Is there a complete gap above band 4 of a body-centred tetragonal lattice with space group I4₁cd?

An atom in the infinite continuum has H = −∇² + V with

V = 4 (sin 2x sin y cos z − sin x sin 2y sin z) − 8 cos x cos y cos 2z.

The coordinates are the phases bᵢ·r of the conventional cell's reciprocal basis, so ∇² = ∂x² + ∂y² + 1.5∂z², with energies in units of ħ²b₁²/2m. Reciprocal vectors G = (h, j, l) have integer entries with h + j + l even, and |G|² = h² + j² + 1.5l². Bound Δ = min E₅(k) − max E₄(k), over the whole Brillouin zone of the primitive cell.

Bounds are rounded outwards (lower ones down, upper ones up), and squared distances are rounded up. Percentages and bounds on Δ come from the printed numbers, unless marked “before rounding” or “by slope”.

Term by term V ≥ −(4×2 + 8×1) = −16, and subdividing the cell proves V ≥ v = −8.01.

Symmetry and time reversal leave 1/16 of the zone, a polyhedron with corners Γ = (0, 0, 0), (1/2, 1/2, 0), (1/2, 1/2, 1/2), (1, 0, 0), (1, 0, 1/6) and (0, 0, 5/6), where |k|² ≤ 25/24. Plane waves up to a cutoff give upper bounds. On the rest H(k) ≥ d(G) = (|G| − |k|max)² − 8.01. If every d exceeds 0.5, subtracting Σ V|G⟩⟨G|V/(d − 0.5) over them (Schur) gives a lower matrix, whose levels below 0.5 are lower bounds at every k. Where a coarse search puts the edges, the two matrices give:

G² up to | waves | least d | E₄ at (0, 0, 5/12) | E₅ at (1, 0, 0)
6.5 | 35 | (√8 − 1.02)² − 8.01 ≈ −4.7 | ≤ 0.256, no lower bound | ≤ 0.409, no lower bound
10.5 | 71 | (√14 − 1.02)² − 8.01 ≈ −0.6 | ≤ −0.199, no lower bound | ≤ −0.019, no lower bound
18.5 | 159 | (√20 − 1.02)² − 8.01 ≈ 3.9 | [−0.816, −0.453] | [−0.481, −0.357]
28 | 273 | (√30.5 − 1.02)² − 8.01 ≈ 12.3 | [−0.587, −0.564] | [−0.407, −0.386]
40 | 449 | (√42 − 1.02)² − 8.01 ≈ 21.8 | [−0.5761, −0.5729] | [−0.3951, −0.3929]

With 449 waves, the symmetry points and corners show that Δ ≤ −0.392 + 0.576 = 0.184:

k | levels for V = 0 | lower bands, roughly | E₄ | E₅
Γ | 0, 2 (×4) | −1.57, −0.87, −0.68 | [−0.576, −0.573] | [0.164, 0.167]
(1/2, 1/2, 0) | 1/2 (×2), 2 (×4) | −1.20, −1.20, −0.82 | [−0.825, −0.816] | [0.326, 0.330]
(1/2, 0, 1/2) | 5/8 (×2), 13/8 (×4) | −1.18, −1.18, −0.79 | [−0.793, −0.786] | [0.011, 0.015]
(1/2, 1/2, 1/2) | 7/8 (×4), 23/8 (×8) | −1.03, −1.03, −1.03 | [−1.034, −1.027] | [0.412, 0.418]
(1, 0, 0) | 1 (×4), 3/2 (×2) | −1.03, −1.03, −0.85 | [−0.860, −0.851] | [−0.396, −0.392]
(1, 0, 1/6) | 25/24 (×5) | −1.04, −1.02, −1.00 | [−0.723, −0.713] | [−0.370, −0.367]

In between, use that H(k) − |k|² is affine in k. Cut the domain into eight cells and freeze the four lowest states of each centre. Their top Ritz value is at least E₄ and convex in k, so the corners prove E₄ ≤ −0.205:

corners (worst 6 cells) | top Ritz value there
Γ, (1/2, 1/2, 0), (1/2, 1/2, 1/2), (1/2, 0, 1/12) | −0.205, −0.684, −0.627, −0.631
Γ, (1/2, 1/2, 0), (1, 0, 0), (1/2, 0, 1/12) | −0.239, −0.656, −0.581, −0.742
Γ, (1/2, 1/2, 1/2), (1/2, 0, 1/12), (1/2, 0, 1/2) | −0.240, −0.659, −0.616, −0.665
Γ, (1/2, 1/2, 1/2), (1/2, 0, 1/2), (0, 0, 5/12) | −0.246, −0.734, −0.670, −0.394
(0, 0, 5/12), (1/2, 1/2, 1/2), (1/2, 0, 1/2), (0, 0, 5/6) | −0.417, −0.681, −0.667, −0.348
(1/2, 0, 1/12), (1/2, 1/2, 1/2), (1, 0, 1/6), (1/2, 0, 1/2) | −0.632, −0.619, −0.399, −0.648

For E₅, cut the domain afresh, and in each cell add to the lower matrix a large multiple of the projector on the centre's four lowest states. That has rank four, so the least eigenvalue μ is still at most E₅. For any point c, μ − |k − c|² is concave in k, so its least value at the corners bounds the whole cell. With rounded entries this gives E₅ ≥ −0.561:

corners (worst 6 cells) | μ there | c | squared distance to c | least difference
(1/2, 0, 0), (1/2, 1/2, 0), (1, 0, 0), (1/2, 0, 1/12) | −0.211, 0.225, −0.561, −0.205 | (1, 0, 0) | 0.250, 0.500, 0, 0.261 | −0.561
(1/2, 0, 1/12), (1/2, 1/2, 0), (1/2, 1/2, 1/2), (1, 0, 1/6) | −0.272, 0.241, 0.264, −0.539 | (1, 0, 1/6) | 0.261, 0.542, 0.667, 0 | −0.539
Γ, (1/2, 1/2, 1/2), (1/2, 0, 1/2), (0, 0, 5/6) | 0.025, 0.234, −0.046, −0.461 | (0, 0, 0.61) | 0.559, 0.519, 0.269, 0.075 | −0.536
(1/2, 0, 1/12), (1/2, 1/2, 1/2), (1, 0, 1/6), (1/2, 0, 1/2) | −0.207, 0.228, −0.528, −0.028 | (1, 0, 1/6) | 0.261, 0.667, 0, 0.417 | −0.528
(1/2, 0, 1/12), (1/2, 1/2, 0), (1, 0, 0), (1, 0, 1/6) | −0.220, 0.185, −0.513, −0.489 | (1, 0, 0.04) | 0.253, 0.503, 0.003, 0.025 | −0.516
Γ, (1/2, 1/2, 0), (1/2, 1/2, 1/2), (1/2, 0, 1/12) | −0.075, 0.282, 0.276, −0.258 | (0.43, 0, 0.07) | 0.193, 0.263, 0.533, 0.006 | −0.268

Conversely, E₄ ≥ −0.5723 at (0, 0, 5/16), found by the bisection below, and E₅ ≤ −0.3929 at (1, 0, 0), so Δ ≤ 0.1794. The slack is the distance to that, as a share of its size. Now bisect the worst cell repeatedly, each half keeping its parent's bound if that is better. Here the corner values and distances aren't rounded. For comparison, the last column uses only that √(E + 8.01) has slope at most 1 in k, with at least as many cells.

cells | max E₄ ≤ | min E₅ ≥ | Δ ≥ | slack | time | Δ ≥, by slope
3 + 3 | 0.073 | −0.957 | −1.030 | 674% | 2.2 s | −6.790
8 + 8 | −0.205 | −0.561 | −0.356 | 298% | 7.2 s | −5.105
40 + 40 | −0.475 | −0.425 | 0.050 | 72% | 35 s | −2.874
200 + 200 | −0.5668 | −0.3951 | 0.1717 | 4.3% | 180 s | −1.386
800 + 200 | −0.5695 | −0.3951 | 0.1744 | 2.8% | 280 s | −0.661

So 0.1744 ≤ Δ ≤ 0.1794, and the gap is complete. Before rounding, the cutoff's uncertainty in the two levels behind the upper bound makes up nearly all of this interval. Discarding the cells whose bounds rule them out puts the minimum within 0.18 of (1, 0, 0), up to symmetry.

The same proof at other depths gives:

V scaled by | max E₄ | min E₅ | Δ
0.25 | [1.828, 1.837] | [0.940, 0.941] | [−0.897, −0.887]
0.5 | [1.259, 1.262] | [0.646, 0.648] | [−0.616, −0.611]
0.75 | [0.430, 0.435] | [0.199, 0.200] | [−0.236, −0.230]
1 | [−0.5723, −0.5695] | [−0.3951, −0.3929] | [0.1744, 0.1794]

The gap opens between 0.75 and 1 times this depth.